The ground-state spin of Fe₆Mn₃ as a triangulated polyhedron with 9 vertices

Sites 1, 2, 3, 5, 7, 8 are Fe³⁺ (s = 5/2); sites 4, 6, 9 are Mn²⁺ (s = 5/2). H = Σ J Sᵢ·Sⱼ over 21 bonds (model values, cm⁻¹):
J = 30 on 1–2, 1–3, 2–3, 3–5, 5–7, 5–8, 7–8
J = 4 on 1–6, 1–9, 2–4, 2–9, 3–4, 3–6, 4–5, 4–8, 5–6, 6–7, 7–9, 8–9
J = 3 on 4–9, 6–9
Without diagonalizing, which total spin from 1/2 to 45/2 has the least energy E(S)? M is the total Sᶻ.

Bounds are rounded outwards (lower ones down, upper ones up) unless marked “about”. Differences and the percentage come from the printed bounds.

Lieb–Mattis fails on the loop 1–2–3–1, with its 3 antiferromagnetic bonds. A best collinear state turns 2, 3, 6, 8 down and frustrates 1–9, 2–3, 3–6, 4–5, 4–9, 5–7, 7–9, for an energy −1650 + 2×493.75 = −662.5 and |M| = 5/2.

S(A) sums the spins on the sites A, and a ⊗ b → c gives the sizes of two spins and of their sum. In a coupled state Sᵢ acts as gᵢS(A) (projection theorem), with g = 1 at first. Joining A to B adds the energy K times the product S(A)·S(B), where K = Σ J gᵢgⱼ over the bonds between them:
  Align S(4,6) to 5: g = 1/2.
  S₇ with S₈, 5/2 ⊗ 5/2 → 2: product (6 − 8.75 − 8.75)/2 = −5.75, K = 30, energy −172.5; g scales by 1/2 and 1/2.
  S₁ with S₂, 5/2 ⊗ 5/2 → 2: product (6 − 8.75 − 8.75)/2 = −5.75, K = 30, energy −172.5; g scales by 1/2 and 1/2.
  S₃ with S(7,8), 5/2 ⊗ 2 → 9/2: product (24.75 − 8.75 − 6)/2 = 5, K = 0, energy 0; g scales by (8.75 + 5)/24.75 = 5/9 and 4/9.
  S(1,2) with S₅, 2 ⊗ 5/2 → 9/2: product (24.75 − 6 − 8.75)/2 = 5, K = 0, energy 0; g scales by (6 + 5)/24.75 = 4/9 and 5/9.
  S(1,2,5) with S(3,7,8), 9/2 ⊗ 9/2 → 0: product (0 − 24.75 − 24.75)/2 = −24.75, K = 4×30×(2/9)×(5/9) + 30×(5/9)×(5/9) = 650/27, energy −3575/6.
  S(4,6) with S₉, 5 ⊗ 5/2 → 5/2: product (8.75 − 30 − 8.75)/2 = −15, K = 2×3×(1/2) = 3, energy −45.
So min E ≤ −2×172.5 − 3575/6 − 45 = −5915/6, with S = 5/2 carried by S(4,6,9). A matrix-product state certifies E(1/2) ≤ −1029.5. Any sector with a lower bound above that is out.

Split H − 67M into solvable pieces, whose minima add up to a lower bound. M′ is a piece's own M:
  24.8 S₃·S₅ is least at 5/2 ⊗ 5/2 → 0: 24.8×(−8.75) = −217
  1.1 S₁·S(6,9) − 6.05M′ is least at 5/2 ⊗ 5 → 9/2: 1.1×(−7) − 6.05×(9/2) = −34.925; likewise S₂·S(4,9), S₇·S(6,9) and S₈·S(4,9)
  14.3 S(1,2,3)² − 42.9M′ is least at spin 1/2: 14.3×0.75 − 42.9×(1/2) = −10.725; likewise S(5,7,8)²
  0.7 S(1,2,9)² − 4.9M′ is least at spin 5/2: 0.7×8.75 − 4.9×(5/2) = −6.125; likewise S(7,8,9)²
  0.7 S(1,3,6)² − 4.9M′ is least at spin 5/2: 0.7×8.75 − 4.9×(5/2) = −6.125; likewise S(2,3,4)², S(4,5,8)² and S(5,6,7)²
  0.75 S(1,6,9)² − 8.25M′ is least at spin 9/2: 0.75×24.75 − 8.25×(9/2) = −18.5625; likewise S(2,4,9)², S(4,8,9)² and S(6,7,9)²
  1.3 S(3,4,5)² − 7.15M′ is least at spin 5/2: 1.3×8.75 − 7.15×(5/2) = −6.5; likewise S(3,5,6)²
Bonds in several pieces get their full J: 28.6 + 1.4 = 30 on 1–2, 1–3; 1.5 + 1.4 + 1.1 = 4 on 1–6, 1–9; 2.6 + 1.4 = 4 on 3–4; 24.8 + 2×2.6 = 30 on 3–5; 2×1.5 = 3 on 4–9 (and bonds equivalent by symmetry). The pieces' fields total 42.9 + 8.25 + 6.05 + 2×4.9 = 67 on 1, 2, 7, 8; 42.9 + 2×7.15 + 2×4.9 = 67 on 3, 5; 2×8.25 + 7.15 + 2×6.05 + 2×4.9 = 45.55 on 4, 6; 4×8.25 + 4×6.05 + 2×4.9 = 67 on 9. The field missing on single spins costs at most 2×21.45×(5/2) = 107.25. Subtract the squares' s(s+1) terms, 1008. The sum is −217 − 4×34.925 − 2×10.725 − 2×6.125 − 4×6.125 − 4×18.5625 − 2×6.5 − 107.25 − 1008 = −1617.4, so at M = S, E(S) ≥ −1617.4 + 67S. That reaches −1029.5 at S ≈ 8.77, and excludes S ≥ 19/2.

A moment bound minimizes ⟨H⟩ requiring only ⟨O†O⟩ ≥ 0 for spin polynomials O of a given degree (at degree 3, scalars and vectors on connected sites), and that S² acts as S(S+1) in the moments used. Optimality adds two facts about a sector's lowest state: ⟨[H, Sᵢ·Sⱼ×Sₖ]⟩ = 0, and ⟨[O, [H, O]]⟩ ≥ 0 for O = Σ c Sᵢ·Sⱼ. Certified bounds on E(S) (costs are for S = 1/2), with a dash where one wasn't run:
S | multiplets | degree 1 (13 moments, <0.1 s) ≥ | degree 2 (204, 0.2 s) ≥ | + optimality (204, 0.2 s) ≥ | + degree 3 (1872, 5 s) ≥ | trial ≤
1/2 | 26,775 | −1188.3 | −1048.0 | −1045.6 | −1032.7 | −1029.5
3/2 | 50,904 | −1183.4 | −1043.6 | −1041.4 | −1029.0 | −1024.8
5/2 | 70,146 | −1175.1 | −1035.4 | −1033.3 | −1021.3 | −985.8
7/2 | 83,000 | −1163.5 | −1023.9 | – | – | –
9/2 | 88,900 | −1148.5 | −1009.0 | – | – | –
11/2 | 88,200 | −1129.6 | −990.7 | – | – | –
13/2 | 82,005 | −1106.1 | −968.8 | – | – | –
15/2 | 71,904 | −1077.1 | −939.3 | – | – | –
17/2 | 59,661 | −1040.9 | −897.1 | – | – | –
The spins not listed are already excluded.

Degree 1 removes none; degree 2 removes S = 7/2 to 17/2; optimality removes none; degree 3 removes S = 3/2 and 5/2. E(1/2) is enclosed to 3.2 cm⁻¹ (0.31% of 1029.5). So the ground state has S = 1/2, and not the collinear 5/2. The lowest level of another spin lies between −1029 + 1029.5 = 0.5 and −1024.8 + 1032.7 = 7.9 cm⁻¹ higher. In H − hM, no higher spin crosses before h = 0.5 cm⁻¹, about 0.54 T at g = 2 (0.9337 cm⁻¹ per tesla).

Uncertified, symmetrized ⟨Sᵢ·Sⱼ⟩ at S = 1/2 in the last relaxation (trial state in brackets), for one bond of each symmetry class: −5.12 (−5.10) on 1–2, −3.40 (−3.39) on 1–3, −4.28 (−4.23) on 1–6, −0.49 (−0.43) on 1–9, −0.33 (−0.27) on 3–4, −6.97 (−7.01) on 3–5, −4.50 (−4.58) on 4–9.